Replacing an exponential by a rational function for an exponential well in three dimensions

(a) A particle in three dimensions has H = −∇² + V with V = −4/r − 12e^(−r) (ħ²/2m = 1). E₀ is its lowest energy with angular momentum ℓ = 1. Enclose E₀ using only rational arithmetic for the lower bound.
(b) As in (a), with V = −4/r − 20e^(−r).

Bounds are rounded outwards (lower ones down, upper ones up). Gaps and percentages come from the rounded numbers as printed.

(a) Writing ψ = rYf(r), with Y a spherical harmonic, makes f a radial function in 5 dimensions, with ∇²f = f″ + 4f′/r and weight r⁴.

For real W(r), integrating ‖f′ + Wf‖² by parts gives H = A†A + U, with A = d/dr + W and U = V + div W − W², where div W = W′ + 4W/r (it is enough to treat f that vanish near r = 0). As A†A ≥ 0, E₀ ≥ inf U, and a number lies under U if the difference can be written with no negative term. Cutting the series of e^r makes the well deeper, so V may be replaced by a rational function under it.

With V ≥ −4/r − 12/(1 + r) and W = (4r + 3)/(2(r + 1)),
  div W − W² = −(16r³ − 8r² − 49r − 24)/(4r(r + 1)²)
  r(r + 1)²(U + 6) = 2r³ − 2r² − 7r/4 + 2 = (r − 1)²(2r + 2) + r/4 ≥ 0
so E₀ ≥ −6.

With V ≥ −4/r − 12/(1 + r + r²/2) and W = (13r + 10)/(6(r + 1)),
  div W − W² = −(169r³ − 52r² − 470r − 240)/(36r(r + 1)²)
  r(r + 1)²(r² + 2r + 2)(U + 169/36) = 41r⁴/6 − 7r³/12 − 73r²/6 + 5r/6 + 16/3 = r(r − 1)²(41r/6 + 157/12) + (43/6)(r − 147/172)² + 407/4128 ≥ 0
so E₀ ≥ −169/36 > −4.70.

With V ≥ −4/r − 12/(1 + r + r²/2 + r³/6) and W = 2,
  div W − W² = −4(r − 2)/r
  r(r³ + 3r² + 6r + 6)(U + 68/15) = 8r⁴/15 + 28r³/5 + 76r²/5 − 224r/5 + 24 = r(r − 1)²(8r/15 + 20/3) + 28(r − 193/210)² + 551/1575 ≥ 0
so E₀ ≥ −68/15 > −4.54.

Upper bound. With the true V, f = e^(−ar) has ⟨H⟩ = a² − 2a − 12(2a/(2a + 1))⁵, least near a = 1.99. For a = 2, E₀ ≤ 4 − 4 − 12(4/5)⁵ = −12288/3125 < −3.93.

So −4.54 ≤ E₀ ≤ −3.93, a gap of 15% of the kinetic energy (3.99). Numerically (uncertified) E₀ ≈ −3.966. On the same scale the lower bounds −6.00, −4.70 and −4.54 miss it by 51%, 18% and 14%, and the upper by 0.90%.

(b) With V ≥ −4/r − 20/(1 + r) and W = 3(2r + 1)/(2(r + 1)),
  div W − W² = −3(12r³ − 4r² − 23r − 8)/(4r(r + 1)²)
  r(r + 1)²(U + 49/5) = 4r³/5 − 7r²/5 − 19r/20 + 2 = (4/5)r(r − 3/2)² + (r − 11/8)² + 7/64 ≥ 0
so E₀ ≥ −49/5 = −9.8.

With V ≥ −4/r − 20/(1 + r + r²/2) and W = 2(4r + 3)/(3(r + 1)),
  div W − W² = −2(32r³ − 69r − 36)/(9r(r + 1)²)
  r(r + 1)²(r² + 2r + 2)(U + 97/12) = 35r⁵/36 + 127r⁴/9 + 61r³/36 − 125r²/6 − 7r/6 + 8 = r(r − 4/5)²(35r²/36 + 47r/3 + 941/36) + (4933/450)(r − 5/6)² + 253r/675 + 251/648 ≥ 0
so E₀ ≥ −97/12 > −8.09.

With V ≥ −4/r − 20/(1 + r + r²/2 + r³/6) and W = 5/2,
  div W − W² = −5(5r − 8)/(4r)
  r(r³ + 3r² + 6r + 6)(U + 157/20) = 8r⁴/5 + 54r³/5 + 138r²/5 − 372r/5 + 36 = (r − 3/4)²(8r²/5 + 66r/5 + 17/80) + (3703/80)(r − 81/92)² ≥ 0
so E₀ ≥ −157/20 = −7.85.

Upper bound. With the true V, f = e^(−ar) has ⟨H⟩ = a² − 2a − 20(2a/(2a + 1))⁵, least near a = 2.40. For a = 5/2, E₀ ≤ 25/4 − 5 − 20(5/6)⁵ = −13195/1944 < −6.78.

So −7.85 ≤ E₀ ≤ −6.78, a gap of 18% of the kinetic energy (5.80). Numerically (uncertified) E₀ ≈ −6.892. On the same scale the lower bounds −9.80, −8.09 and −7.85 miss it by 50%, 21% and 17%, and the upper by 1.9%.